A ground-state mean from energy bounds: the Ising model in a tilted field on an open chain of three sites

Each site has a spin ½ with Pauli matrices X, Y, Z, and a string is a product of these. Enclose ⟨O⟩ in any ground state, for
  (a) H = Z₁Z₂ + Z₂Z₃ − 5X₁ − 5X₂ − 5X₃ − Z₁ − Z₂ − Z₃
    O = −Z₁Z₂ − Z₂Z₃
  (b) H = −3Z₁Z₂ − 3Z₂Z₃ − 2X₁ − 3X₂ − 2X₃ − 2Z₁ − Z₂ − 2Z₃
    O = Z₂Z₃
  (c) H = −2Z₁Z₂ − 2Z₂Z₃ − 2X₁ − X₂ − 2X₃ − Z₁ − Z₂ − Z₃
    O = Z₁Z₂ + Z₂Z₃

Bounds are rounded outwards (lower ones down, upper ones up). Percentages come from the rounded numbers as printed.

(a) For an upper bound, take the state (unnormalized, with Z = 1 on ↑):
  7|↑↑↑⟩ + 6|↑↑↓⟩ + 7|↑↓↑⟩ + 5|↑↓↓⟩ + 6|↓↑↑⟩ + 6|↓↑↓⟩ + 5|↓↓↑⟩ + 4|↓↓↓⟩ on sites 1, 2 and 3, with ⟨X₁⟩ = ⟨X₂⟩ = ⟨X₃⟩ = 133/136, ⟨Z₁⟩ = ⟨Z₃⟩ = 23/136, ⟨Z₂⟩ = 21/136, ⟨Z₁Z₂⟩ = ⟨Z₂Z₃⟩ = −5/68
This gives ⟨H⟩ = −5/68 − 5/68 − 5·(133/136) − 5·(133/136) − 5·(133/136) − 23/136 − 21/136 − 23/136 = −1041/68 ≤ −15.3088.

If K = H + λO has ⟨K⟩ ≥ L in every state, then in a ground state λ⟨O⟩ is at least L minus the trial energy.

For λ = 1, K = −5X₁ − 5X₂ − 5X₃ − Z₁ − Z₂ − Z₃. On any set of mutually anticommuting strings P, Σ⟨P⟩² ≤ 1, because the operator Σ⟨P⟩P has the mean Σ⟨P⟩² and squares to that same number. These inequalities can be added with weights. The weighted sets
  1 × {X₁, Z₁}
  1 × {X₂, Z₂}
  1 × {X₃, Z₃}
add up to ⟨X₁⟩² + ⟨X₂⟩² + ⟨X₃⟩² + ⟨Z₁⟩² + ⟨Z₂⟩² + ⟨Z₃⟩² ≤ 3. By Cauchy–Schwarz, with each squared coupling divided by its coefficient in that sum,
  ⟨K⟩² ≤ 3·(25 + 25 + 25 + 1 + 1 + 1) = 234,
so ⟨O⟩ ≥ (−√234 + 15.3088) ≥ 0.011.

For λ = −2, K = 3Z₁Z₂ + 3Z₂Z₃ − 5X₁ − 5X₂ − 5X₃ − Z₁ − Z₂ − Z₃. The weighted sets
  1 × {X₁, Z₁}
  1 × {X₂, Z₂}
  2 × {Z₁Z₂, X₁}
  1 × {Z₁Z₂, X₂}
  1 × {X₃, Z₃}
  1 × {Z₂Z₃, X₂}
  2 × {Z₂Z₃, X₃}
add up to 3⟨Z₁Z₂⟩² + 3⟨Z₂Z₃⟩² + 3⟨X₁⟩² + 3⟨X₂⟩² + 3⟨X₃⟩² + ⟨Z₁⟩² + ⟨Z₂⟩² + ⟨Z₃⟩² ≤ 9. By Cauchy–Schwarz,
  ⟨K⟩² ≤ 9·(9/3 + 9/3 + 25/3 + 25/3 + 25/3 + 1 + 1 + 1) = 306,
so ⟨O⟩ ≤ (√306 − 15.3088)/2 ≤ 1.093.

Hence 0.011 ≤ ⟨O⟩ ≤ 1.093, which is 27% of [−2, 2]. Numerically (uncertified) ⟨O⟩ ≈ 0.146.

(b) For an upper bound, take these blocks side by side:
  5|↑⟩ + |↓⟩ on site 1, with ⟨X₁⟩ = 5/13, ⟨Z₁⟩ = 12/13
  5|↑⟩ + |↓⟩ on site 2, with ⟨X₂⟩ = 5/13, ⟨Z₂⟩ = 12/13
  5|↑⟩ + |↓⟩ on site 3, with ⟨X₃⟩ = 5/13, ⟨Z₃⟩ = 12/13
A term's mean is the product of its parts' means in the blocks. This gives ⟨H⟩ = −3·(12/13)·(12/13) − 3·(12/13)·(12/13) − 2·(5/13) − 3·(5/13) − 2·(5/13) − 2·(12/13) − 12/13 − 2·(12/13) = −2099/169 ≤ −12.4201.

For λ = 3, K = −3Z₁Z₂ − 2X₁ − 3X₂ − 2X₃ − 2Z₁ − Z₂ − 2Z₃. The weighted sets
  4 × {X₁, Z₁}
  2 × {X₂, Z₂}
  1 × {Z₁Z₂, X₁}
  5 × {Z₁Z₂, X₂}
  4 × {X₃, Z₃}
add up to 6⟨Z₁Z₂⟩² + 5⟨X₁⟩² + 7⟨X₂⟩² + 4⟨X₃⟩² + 4⟨Z₁⟩² + 2⟨Z₂⟩² + 4⟨Z₃⟩² ≤ 16. By Cauchy–Schwarz,
  ⟨K⟩² ≤ 16·(9/6 + 4/5 + 9/7 + 4/4 + 4/4 + 1/2 + 4/4) = 3968/35,
so ⟨O⟩ ≥ (−√(3968/35) + 12.4201)/3 ≥ 0.590.

From above we keep the trivial ⟨O⟩ ≤ 1.

Hence 0.590 ≤ ⟨O⟩ ≤ 1.000, which is 21% of [−1, 1]. Numerically ⟨O⟩ ≈ 0.831.

(c) For an upper bound, take these blocks side by side:
  3|↑⟩ + |↓⟩ on site 1, with ⟨X₁⟩ = 3/5, ⟨Z₁⟩ = 4/5
  7|↑⟩ + |↓⟩ on site 2, with ⟨X₂⟩ = 7/25, ⟨Z₂⟩ = 24/25
  3|↑⟩ + |↓⟩ on site 3, with ⟨X₃⟩ = 3/5, ⟨Z₃⟩ = 4/5
This gives ⟨H⟩ = −2·(4/5)·(24/25) − 2·(24/25)·(4/5) − 2·(3/5) − 7/25 − 2·(3/5) − 4/5 − 24/25 − 4/5 = −8.312.

For λ = 3/2, K = −(1/2)Z₁Z₂ − (1/2)Z₂Z₃ − 2X₁ − X₂ − 2X₃ − Z₁ − Z₂ − Z₃. The weighted sets
  6 × {X₁, Z₁}
  5 × {X₂, Z₂}
  3 × {Z₁Z₂, X₁}
  6 × {X₃, Z₃}
  3 × {Z₂Z₃, X₃}
add up to 3⟨Z₁Z₂⟩² + 3⟨Z₂Z₃⟩² + 9⟨X₁⟩² + 5⟨X₂⟩² + 9⟨X₃⟩² + 6⟨Z₁⟩² + 5⟨Z₂⟩² + 6⟨Z₃⟩² ≤ 23. By Cauchy–Schwarz,
  ⟨K⟩² ≤ 23·((1/4)/3 + (1/4)/3 + 4/9 + 1/5 + 4/9 + 1/6 + 1/5 + 1/6) = 3703/90,
so ⟨O⟩ ≥ (−√(3703/90) + 8.312)/(3/2) ≥ 1.265.

For λ = −3, K = −5Z₁Z₂ − 5Z₂Z₃ − 2X₁ − X₂ − 2X₃ − Z₁ − Z₂ − Z₃. The weighted sets
  1 × {X₁, Z₁}
  1 × {X₂, Z₂}
  4 × {Z₁Z₂, X₁}
  1 × {Z₁Z₂, X₂}
  1 × {X₃, Z₃}
  1 × {Z₂Z₃, X₂}
  4 × {Z₂Z₃, X₃}
add up to 5⟨Z₁Z₂⟩² + 5⟨Z₂Z₃⟩² + 5⟨X₁⟩² + 3⟨X₂⟩² + 5⟨X₃⟩² + ⟨Z₁⟩² + ⟨Z₂⟩² + ⟨Z₃⟩² ≤ 13. By Cauchy–Schwarz,
  ⟨K⟩² ≤ 13·(25/5 + 25/5 + 4/5 + 1/3 + 4/5 + 1 + 1 + 1) = 2912/15,
so ⟨O⟩ ≤ (√(2912/15) − 8.312)/3 ≤ 1.874.

Hence 1.265 ≤ ⟨O⟩ ≤ 1.874, which is 15% of [−2, 2]. Numerically ⟨O⟩ ≈ 1.604.